Three charges in a plane, odd under reflection: a moment bootstrap for the energy, and which identities to add

Particles 1, 2 and 3 move in the xy plane with masses 1, 4 and 2 and charges −1, −1 and 1.5, and their centre of mass is at rest. The distances of 1 and 2 from 3 are a and b, and from each other u. Throughout, ∇² stands for Σ∇ᵢ²/mᵢ and ∇f·∇g for Σ∇ᵢf·∇ᵢg/mᵢ, summed over the moving particles. E is the lowest level with orbital angular momentum 0 whose spatial wave function is odd under y → −y. In units with ħ = 1, in which the Coulomb energy of unit charges at unit distance is 1,
  H = −∇²/2 + V, with V = −3/(2a) − 3/(2b) + 1/u.
A large variational calculation gives E ≈ −0.717803 (computed), and the continuum for this symmetry starts at −2/3 (the symmetry rules out s orbitals). The task is to prove a lower bound without a basis set.

The configurations are |a − b| ≤ u ≤ a + b. The cosines of the triangle's angles at 1, 2 and 3 are c₁ = (a² + u² − b²)/(2au), c₂ = (b² + u² − a²)/(2bu) and c = (a² + b² − u²)/(2ab). The Cartesian coordinates x₁, y₁, x₂, y₂ are measured from 3. The lowest state is unique and has no nodes beyond those that its symmetry forces, so it is χ times a function of a, b and u, where χ = x₁y₂ − y₁x₂. As ∇²χ = 0, ∇²(χf) = χΔf, where Δf = ∇²f + 2∇χ·∇f/χ. Then
  |∇a|² = 3/2, |∇b|² = 3/4, |∇u|² = 5/4, ∇a·∇b = c/2, ∇a·∇u = c₁, ∇b·∇u = c₂/4, Δa = 9/(2a), Δb = 9/(4b), Δu = 15/(4u).

Let ψ be the lowest state, ⟨X⟩ the mean of X with weight |ψ|², and g = ∇ ln(ψ/χ). For any function f, ⟨f(H − E)⟩ = 0, which after integrating by parts reads
  ⟨f|g|²/2 + f(V − E) − Δf/4⟩ = 0.
For any vector field Y, integrating by parts gives
  ⟨Y·g + div Y/2⟩ = 0,
where div includes the weight |χ|², so that div(h∇v) = ∇h·∇v + hΔv. Here Y and ∇f must stay bounded near the charges, have no jumps, and grow at most like a power, so that no boundary term is left. The bootstrap keeps a few of these identities, forgets that they come from a wave function, and allows any probability distribution of the configuration and of g that satisfies them. The bound is the lowest energy of any allowed distribution. An identity that this distribution already satisfies can't improve it alone. One that it violates may not either, if other distributions tie with it. To prove a bound, add the identities with multipliers, so that f and Y become sums, and κ multiplies the virial theorem, ⟨|g|²/2 − V′/2⟩ = 0, where V′ is the derivative of V with respect to a dilation, which multiplies each term by its degree in length. Completing the square in g gives
  ⟨f(V − E) − κV′/2 − Δf/4 + div Y/2 − |Y|²/(2(f + κ))⟩ ≤ 0, provided that f ≥ 0 and f + κ ≥ 0.
So if the function in these brackets is nowhere negative with E₀ in place of E, then (E − E₀)⟨f⟩ ≥ 0, and E ≥ E₀. “Proved” means that this was verified rigorously for all configurations by Bernstein subdivision. Proved bounds are rounded down, and the gaps and their percentages come from the bounds and E as printed. Limits are for ε → 0⁺, and a vanishing probability can still add to a mean that is large there. The distributions are rounded, so they meet even the kept identities only to within about 3% of their terms.

Each round scans a list of 28 simple identities for single additions, taking each f with its matching Y. It also looks for groups, by adding all the identities up to some degree and, if they gain, dropping the least useful in turn. It sets aside additions that gain too little, are numerically doubtful, or would bring more than 8 new identities or 20 in all. Of the rest it keeps the one with the largest estimate of ln(old gap/new gap)/(n + 1), even if another has a better bound. Here n is the number of identities added, and the gap is to the computed E. Any other additions shown are picked afterwards, and only if their bounds are worse and don't nearly tie. The tests on the distributions also come afterwards, and play no part in the choice.

Start with (1), (2) and (3):
  (1) f = 1: ⟨|g|²⟩/2 − 3⟨1/a⟩/2 − 3⟨1/b⟩/2 + ⟨1/u⟩ − E = 0.
  (2) Y = ∇a: ⟨∇a·g⟩ + 9⟨1/a⟩/4 = 0.
  (3) Y = ∇b: ⟨∇b·g⟩ + 9⟨1/b⟩/8 = 0.
With f = 1 and Y = 0.67∇a + 1.34∇b, E ≥ −1.46 is proved, which leaves a gap of 0.74 to the computed E.
The allowed distribution with the lowest energy is about this one (computed), which no wave function has:
  probability 1 at a = 1/ε + 2, b = 2, u = 1/ε (particle 1 far away, in line on the same side of 3), with g = −0.67∇a − 1.34∇b
  probability 0.74ε at a = ε, b = 2 + ε, u = 2 (particle 1 at 3, in line on the same side of 3), with g = −0.67∇a − 1.34∇b
  probability 0.69ε at a = 2 + ε, b = ε, u = 2 (particle 2 at 3, in line on the same side of 3), with g = −0.67∇a − 1.34∇b

Round 1. Some of the candidate identities, tested on this distribution with E = −1.46:
  (4) f = au: ⟨au|g|²⟩/2 − 15⟨a/u⟩/16 − 9⟨u/a⟩/8 + ⟨a⟩ − 3⟨au/b⟩/2 − 3⟨u⟩/2 − ⟨c₁⟩/2 − E⟨au⟩ = 0.
    Here the left side tends to +∞.
  (5) Y = au∇a: ⟨au∇a·g⟩ + 3⟨u⟩ + ⟨ac₁⟩/2 = 0.
    Here the left side tends to −∞.
  (6) Y = au∇b: ⟨au∇b·g⟩ + 9⟨au/b⟩/8 + ⟨ac₂⟩/8 + ⟨uc⟩/4 = 0.
    Here the left side tends to −∞.
  (7) f = u: ⟨u|g|²⟩/2 − 15⟨1/u⟩/16 + 1 − 3⟨u/a⟩/2 − 3⟨u/b⟩/2 − E⟨u⟩ = 0.
    Here the left side tends to +∞.
  (8) Y = u∇a: ⟨u∇a·g⟩ + 9⟨u/a⟩/4 + ⟨c₁⟩/2 = 0.
    Here the left side tends to −∞.
  (9) Y = u∇b: ⟨u∇b·g⟩ + 9⟨u/b⟩/8 + ⟨c₂⟩/8 = 0.
    Here the left side tends to −∞.
  (10) Y = u∇u: ⟨u∇u·g⟩ + 5/2 = 0.
    Here the left side tends to −∞.
  (11) Y = b∇b: ⟨b∇b·g⟩ + 3/2 = 0.
    Here the left side is −2.68 + 1.50 ≈ −1.18.
  (12) f = a: ⟨a|g|²⟩/2 − 9⟨1/a⟩/8 − 3/2 − 3⟨a/b⟩/2 + ⟨a/u⟩ − E⟨a⟩ = 0.
    Here the left side tends to +∞.
  (13) Y = a∇a: ⟨a∇a·g⟩ + 3 = 0.
    Here the left side tends to −∞.
  (14) Y = ∇u: ⟨∇u·g⟩ + 15⟨1/u⟩/8 = 0.
    Here the left side is −0.335 + 0 ≈ −0.335.
  (15) The virial theorem, from ⟨[H, G]⟩ = 0 for the generator G of dilations: ⟨|g|²⟩/2 − 3⟨1/a⟩/4 − 3⟨1/b⟩/4 + ⟨1/u⟩/2 = 0.
    Here the left side is 1.46 − 0.56 − 0.89 + 0 ≈ 0.01.
  (16) f = b: ⟨b|g|²⟩/2 − 9⟨1/b⟩/16 − 3/2 − 3⟨b/a⟩/2 + ⟨b/u⟩ − E⟨b⟩ = 0.
    Here the left side is 2.92 − 0.67 − 1.50 − 2.22 + 0 + 2.92 ≈ 1.45.
  (17) Y = b∇a: ⟨b∇a·g⟩ + 9⟨b/a⟩/4 + ⟨c⟩/4 = 0.
    Here the left side is −3.35 + 3.33 + 0.25 ≈ 0.23.
  (18) Y = a∇b: ⟨a∇b·g⟩ + 9⟨a/b⟩/8 + ⟨c⟩/4 = 0.
    Here the left side tends to −∞.
Adding identities to those kept so far would give (computed):
  (4), (5) and (6): no gain (meaning under about 1% of what is left to gain)
  (14): no gain
  (15): no gain
  (11), (16) and (17): no gain
  (7), (8), (9), (10), (11), (12), (13) and (18): E ≥ −0.75
Keep (7), (8), (9), (10), (11), (12), (13) and (18). Leaving one of them out would give, for example (computed):
  (7), (8), (9), (10), (11), (12) and (13) alone: E ≥ −0.99
  (7), (8), (9), (10), (11), (12) and (18) alone: E ≥ −0.80
With f = 1 + 0.75a + 0.69u and Y = (1.5 − 0.3a + 0.46u)∇a + (1.34 + 1.5a − 0.31b + 0.45u)∇b + 0.32u∇u, E ≥ −0.754 is proved, which leaves a gap of 0.036.
The allowed distribution with the lowest energy is about this one (computed), which no wave function has:
  probability 0.61 at a = 5.06, b = 0.9, u = 4.9 (75° apart as seen from 3), with g = −0.27∇a − 1.33∇b − 0.19∇u
  probability 0.39 at a = 1.46, b = 2.27, u = 2.59 (85° apart as seen from 3), with g = −0.58∇a − 1.03∇b − 0.21∇u
  probability 0.21ε² at a = 1/ε², b = 1/ε, u = 1/ε² + 1/ε (both far away, in line on opposite sides of 3), with g = −0.11∇a − 1.35∇b − 0.22∇u
  probability 0.19ε² at a = 1/ε², b = 1/ε² + 1/ε, u = 1/ε (both far away, in line on the same side of 3), with g = 0.4∇a − 1.59∇b
  probability 0.13ε² at a = 1/ε² + 0.7/ε, b = 1.7/ε, u = 1/ε² + 1/ε (both far away, 100° apart as seen from 3), with g = −0.11∇a − 1.35∇b − 0.22∇u
  probability 0.013ε at a = 0.5, b = 1/ε, u = 1/ε + 0.5 (particle 2 far away, in line on opposite sides of 3), with g = −0.667∇a − 0.203∇b − 0.464∇u
  probability 0.012ε at a = 0.8, b = 1/ε, u = 1/ε + 0.8 (particle 2 far away, in line on opposite sides of 3), with g = −0.667∇a − 0.203∇b − 0.464∇u

Round 2. Some of the candidate identities, tested on this distribution with E = −0.754:
  (14) as above.
    Here the left side is −0.585 + 0.516 ≈ −0.069.
  (15) as above.
    Here the left side is 0.823 − 0.291 − 0.637 + 0.138 ≈ 0.033.
  (17) as above.
    Here the left side is −1.39 + 1.70 + 0.05 ≈ 0.36.
Adding identities to those kept so far would give (computed):
  (14): E ≥ −0.752
  (15): E ≥ −0.752
  (17): E ≥ −0.743
Keep (17). With f = 1 + 0.43a + 1.066u and Y = (0.98 − 0.3a + 0.3b + 0.445u)∇a + (1.43 + 0.9a − 0.3b + 1.1u)∇b + 0.34u∇u, E ≥ −0.744 is proved, which leaves a gap of 0.026.

Round 3. Some of the candidate identities:
  (19) Y = a∇u: ⟨a∇u·g⟩ + 15⟨a/u⟩/8 + ⟨c₁⟩/2 = 0.
  (20) f = b²: ⟨b²|g|²⟩/2 − 3/2 − 3⟨b²/a⟩/2 + ⟨b²/u⟩ − 3⟨b⟩/2 − E⟨b²⟩ = 0.
  (21) Y = b²∇a: ⟨b²∇a·g⟩ + 9⟨b²/a⟩/4 + ⟨bc⟩/2 = 0.
Adding identities to those kept so far would give (computed):
  (16): E ≥ −0.7426
  (14), (19), (20) and (21): E ≥ −0.7341
  (4), (5) and (6): E ≥ −0.7419
  (15): E ≥ −0.7421
Keep (14), (19), (20) and (21). Leaving one of them out would give, for example (computed):
  (14), (20) and (21) alone: E ≥ −0.7393
  (19), (20) and (21) alone: E ≥ −0.7350
With f = 1 + 0.41a + 0.805u + 0.022b² and Y = (0.873 − 0.3a + 0.2b + 0.416u + 0.02b²)∇a + (1.34 + 0.9a − 0.1b + 0.72u)∇b + (−0.1 − 0.25a + 0.517u)∇u, E ≥ −0.7347 is proved, which leaves a gap of 0.017.
One more round was tried, but did not end in a better proved bound.

With 16 identities, the gap is 2.3% of the first one, and 33% of the binding energy.